Certifying the spin gap of a C₁₂H₁₂ dication with one heptagon in the Hubbard model

The neutral parent is C₁₂H₁₂, with the SMILES [CH2]C([CH2])=C1C=CC=CC(C=C)=C1. Its 12 carbons, numbered in that order, have one π orbital each, and the 12 bonds are 1–2–3, 4–5–…–11, 2–4, 4–12 and 9–12. The Hamiltonian is H = −t Σ hᵢⱼ + U Σ nᵢ↑nᵢ↓, where hᵢⱼ = Σσ (c†ᵢσ cⱼσ + h.c.) hops along a bond. Here t = 1 and U = 1, so energies are in units of t.

For 10 π electrons in this finite lattice model, E(S) is the lowest energy with total spin S. Which spin lies lowest, and by how much?

Bounds are rounded outwards (lower ones down, upper ones up). Gaps and percentages come from the rounded numbers.

The Hückel levels are −2.243, −1.793, −1.481, −1, −0.805, 0, 0.311, 0.435, 1, 1.457, 1.948 and 2.170, so 10 free electrons close a shell below a gap of 0.805. Atom by atom, the frontier orbitals are (0.05, 0.04, 0.05, −0.07, 0.25, 0.27, −0.03, −0.30, −0.21, 0.48, 0.60, −0.35) at −0.805 and (0.71, 0, −0.71, 0, 0, 0, 0, 0, 0, 0, 0, 0) at 0. The table has the first four of the six possible spins.

S | multiplets | free electrons | E(S) ≤ (Lanczos vector)
0 | 169,884 | −14.64 | −12.683
1 | 283,140 | −13.84 | −12.076
2 | 141,570 | −12.53 | −10.995
3 | 30,030 | −10.61 | −9.440

The trial states suggest Δ = E(1) − E(0) ≈ 0.607, but a positive lower bound on Δ needs a lower bound on E(1) above −12.683. We minimize ⟨H⟩ over moments for which ⟨A†B⟩ is a positive semidefinite matrix, and verify the dual solution in interval arithmetic. The sector enters as ⟨A†Z⟩ = 0 for Z = Σnᵢ − 10 and the total Sᶻ − S and S⁺, which annihilate a multiplet's top state. Moments are averaged over the symmetry (1↔3). Rung 0 draws A and B from 1, cᵢσ, nᵢ, nᵢ↑nᵢ↓, cᵢ↑cᵢ↓ and the spins Sᵢ, and each later rung adds a family, all together with adjoints, spin-rotated images and i ↔ j.

rung | added | moments | seconds | E(0) ≥ | E(1) ≥ | Δ ≥ | Δ ≤
0 | – | 413 and 758 | 1 | −14.644 | −13.839 | −1.156 | 2.568
1 | nᵢ↓cᵢ↑ on the 12 atoms | 580 and 1092 | 1.5 | −12.813 | −12.328 | 0.355 | 0.737
2 | Sᶻᵢcⱼ↑ + S⁻ᵢcⱼ↓ on the 12 bonds | 1190 and 2352 | 8.0 | −12.738 | −12.189 | 0.494 | 0.662
3 | c†ᵢσ cⱼσ′ and cᵢσ cⱼσ′ on the 12 bonds | 1843 and 4096 | 39 | −12.734 | −12.178 | 0.505 | 0.658

Rung 1 is the first to prove Δ > 0, and the last bracket is 25% as wide as the expected gap. For the other spins, rung 1 without the condition on S⁺ gives E(S) ≥ −11.262 for all S ≥ 2. So the ground state is a singlet, and these bounds put every other spin at least 0.505 higher. The differences of each rung's two lower bounds, 0.485, 0.549 and 0.556 from rung 1 on, are only estimates. At rung 1, a rotation-invariant mixture with only ⟨S²⟩ ≥ 2 has 580 moments and gives E(1) ≥ −12.813, a loss of 0.485. Keeping Sᶻ = 1 but dropping the condition on S⁺ gives −12.328, with no loss at these digits.

Some uncertified moments at rung 3, beside the symmetry-averaged trial states', are:

moment | S = 0, optimum | S = 0, trial | S = 1, optimum | S = 1, trial
⟨Sᶻ₁⟩ | 0.000 | 0.000 | 0.256 | 0.275
⟨Sᶻ₂⟩ | 0.000 | 0.000 | −0.012 | −0.031
⟨Sᶻ₄⟩ | 0.000 | 0.000 | 0.012 | 0.001
⟨Sᶻ₅⟩ | 0.000 | 0.000 | 0.038 | 0.017
⟨Sᶻ₆⟩ | 0.000 | 0.000 | 0.036 | 0.035
⟨Sᶻ₇⟩ | 0.000 | 0.000 | 0.009 | −0.010
⟨Sᶻ₈⟩ | 0.000 | 0.000 | 0.051 | 0.036
⟨Sᶻ₉⟩ | 0.000 | 0.000 | 0.020 | 0.018
⟨h₁₂⟩ | 1.293 | 1.297 | 1.224 | 1.267
⟨h₂₄⟩ | 0.714 | 0.704 | 0.815 | 0.748
⟨h₄₅⟩ | 1.154 | 1.157 | 1.129 | 1.183
⟨h₄,₁₂⟩ | 1.226 | 1.233 | 1.120 | 1.148
⟨h₅₆⟩ | 1.307 | 1.315 | 1.207 | 1.213
⟨h₆₇⟩ | 1.224 | 1.223 | 1.220 | 1.219
⟨h₇₈⟩ | 1.317 | 1.322 | 1.273 | 1.321
⟨h₈₉⟩ | 1.127 | 1.136 | 1.026 | 1.022
electrons per orbital at −1.000 | 1.957 | 1.972 | 1.807 | 1.967
electrons per orbital at −0.805 | 1.940 | 1.972 | 1.153 | 1.001
electrons per orbital at 0.000 | 0.024 | 0.018 | 0.926 | 1.000
electrons per orbital at 0.311 | 0.039 | 0.018 | 0.065 | 0.018

For other values of U the first rungs give these lower bounds on Δ.

U | E(0) ≤ | E(1) ≤ | difference | rung 1 | rung 2
2 | −11.115 | −10.658 | 0.457 | −0.197 | 0.152
4 | −8.945 | −8.699 | 0.246 | −1.085 | −0.358
8 | −6.869 | −6.806 | 0.063 | −1.988 | −0.794
16 | −5.531 | −5.530 | 0.001 | −2.521 | −0.999